How a Zeeman field on O polarizes the rest of HCO⁻

HCO⁻ lies in the yz plane, with z pointing from C to O and H on the +y side. It has C–H = 1.35 Å, C–O = 1.22 Å and ∠HCO = 109°. Ĥ is the Coulomb Hamiltonian of 12 electrons (4 more are frozen) in 9 orbitals: 3a′² 4a′² 5a′² 6a′² 1a″² 7a′² of Hartree–Fock (RHF) in aug-cc-pVDZ, and the 3 virtual combinations closest to the STO-3G space. Its rounded integrals define a finite-basis problem, not the continuum one. Energies are in Eh, with totals counted from E(RHF) = −113.235 Eh. The Fock levels are 3a′ −1.145 (70% on O), 4a′ −0.510 (58% on O), 5a′ −0.362 (54% on O), 6a′ −0.294, 1a″ −0.284 (72% on O), 7a′ −0.045 (44% on C), 2a″ 0.505 (73% on C), 8a′ 0.707 (58% on C) and 9a′ 1.107 (61% on C). Percentages are uncertified weights of orbitals on atoms and, below, of vectors in excitations i → a of the RHF determinant (only the largest are listed).

ψ is the lowest of 1316 ¹A′ states (in Cs), with energy E₀. Let O_b be the valence spin S_z on atom b, in Löwdin-orthogonalized projections of the valence STO-3G functions. Adding −εO_a to Ĥ, where a is O, changes ⟨O_b⟩ by εR_b to first order. Bound R_b, first when b is H. Bounds are rounded outwards. Widths are taken from the printed bounds; other table entries, intermediate steps and diagnostics use unrounded values.

As an exception, the self-response's ratio to the uncoupled one comes from the printed numbers. Its range is rounded outwards.

R_b = 2⟨f|K⁻¹|g⟩, where K = Ĥ − E₀, and f and g are O_aψ and O_bψ, both triplets. An untimed diagonalization, then verified, supplies ψ and the gap in K ⪰ Δ for each symmetry in which f has a part:
symmetry | states | lowest state | Δ | f consists of | ‖f‖ | ‖g‖ | ⟨f, g⟩
³A′ | 1680 | 96% 1a″ → 2a″ | 0.307 | 42% 1a″ → 2a″ and 28% 3a′ → 9a′ | 0.5529 | 0.3737 | −0.0125

For any x and y, with residuals r = f − Kx and s = g − Ky, J = ⟨f, y⟩ + ⟨x, s⟩ is off by ⟨r|K⁻¹|s⟩. As ‖2K⁻¹ − 1/Δ‖ ≤ 1/Δ, R_b lies in 2J + (⟨r, s⟩ ± ‖r‖‖s‖)/Δ (Barnsley–Robinson). With x = y = 0 this is (−0.01249 ± 0.5529×0.3737)/0.307 ≈ [−0.72, 0.64]. Taking x = f/ω, with f's mean excitation energy ω = 0.711, and y likewise, gives −0.0815 + (−0.003951 ± 0.3978×0.1306)/0.307 ≈ [−0.27, 0.08]. Later rows make J stationary in larger spaces: the span of O_cψ over all atoms c, or excitations of the determinant. Widths are relative to the uncertified R_b = −0.100.
x and y | dimension | ms | 2J | centre shift | ± | R_b | relative width | R_a
x = y = 0 | 0 | 7 | 0 | −0.041 | 0.673 | [−0.72, 0.64] | 1360% | [0.00, 2.00]
x ∝ f, y ∝ g | 1 | 13 | −0.082 | −0.013 | 0.169 | [−0.27, 0.08] | 350% | [0.85, 1.90]
span of all O_cψ | 2 | 12 | −0.082 | −0.031 | 0.169 | [−0.29, 0.06] | 350% | [0.86, 1.90]
singles | 11 | 24 | −0.068 | −0.097 | 0.6 | [−0.77, 0.44] | 1210% | [1.07, 2.66]
up to doubles | 107 | 25 | −0.088 | −0.041 | 0.465 | [−0.60, 0.34] | 940% | [1.16, 2.22]
up to triples | 502 | 31 | −0.097 | −0.016 | 0.054 | [−0.17, −0.05] | 120% | [1.31, 1.44]
up to quadruples | 1147 | 77 | −0.1001 | −0.0005 | 0.0097 | [−0.111, −0.090] | 21% | [1.324, 1.341]
up to quintuples | 1590 | 130 | −0.100173 | −0.000169 | 0.000216 | [−0.10056, −0.10012] | 0.44% | [1.32553, 1.32566]

The 2 vectors made from the correlated ψ give an interval 2.7 times narrower than the 107 excitations of the determinant.

For all atoms, beside the uncertified sum over uncoupled RHF orbitals:
b | bonds from O | ⟨f, g⟩ | uncoupled | x ∝ f, y ∝ g | span of all O_cψ | up to quintuples | first of all the trial spaces to fix the sign
O | 0 | 0.3057 | 0.438 | [0.85, 1.90] | [0.86, 1.90] | [1.32553, 1.32566] | x ∝ f, y ∝ g
C | 1 | −0.2932 | −0.398 | [−1.92, −0.75] | [−1.78, −0.75] | [−1.22543, −1.22508] | x ∝ f, y ∝ g
H | 2 | −0.0125 | −0.039 | [−0.27, 0.08] | [−0.29, 0.06] | [−0.10056, −0.10012] | up to triples

Alternation of the sign with the number of bonds provably fails at H. By the best bounds on R_a, the self-response is 3.02 to 3.03 times the uncoupled one.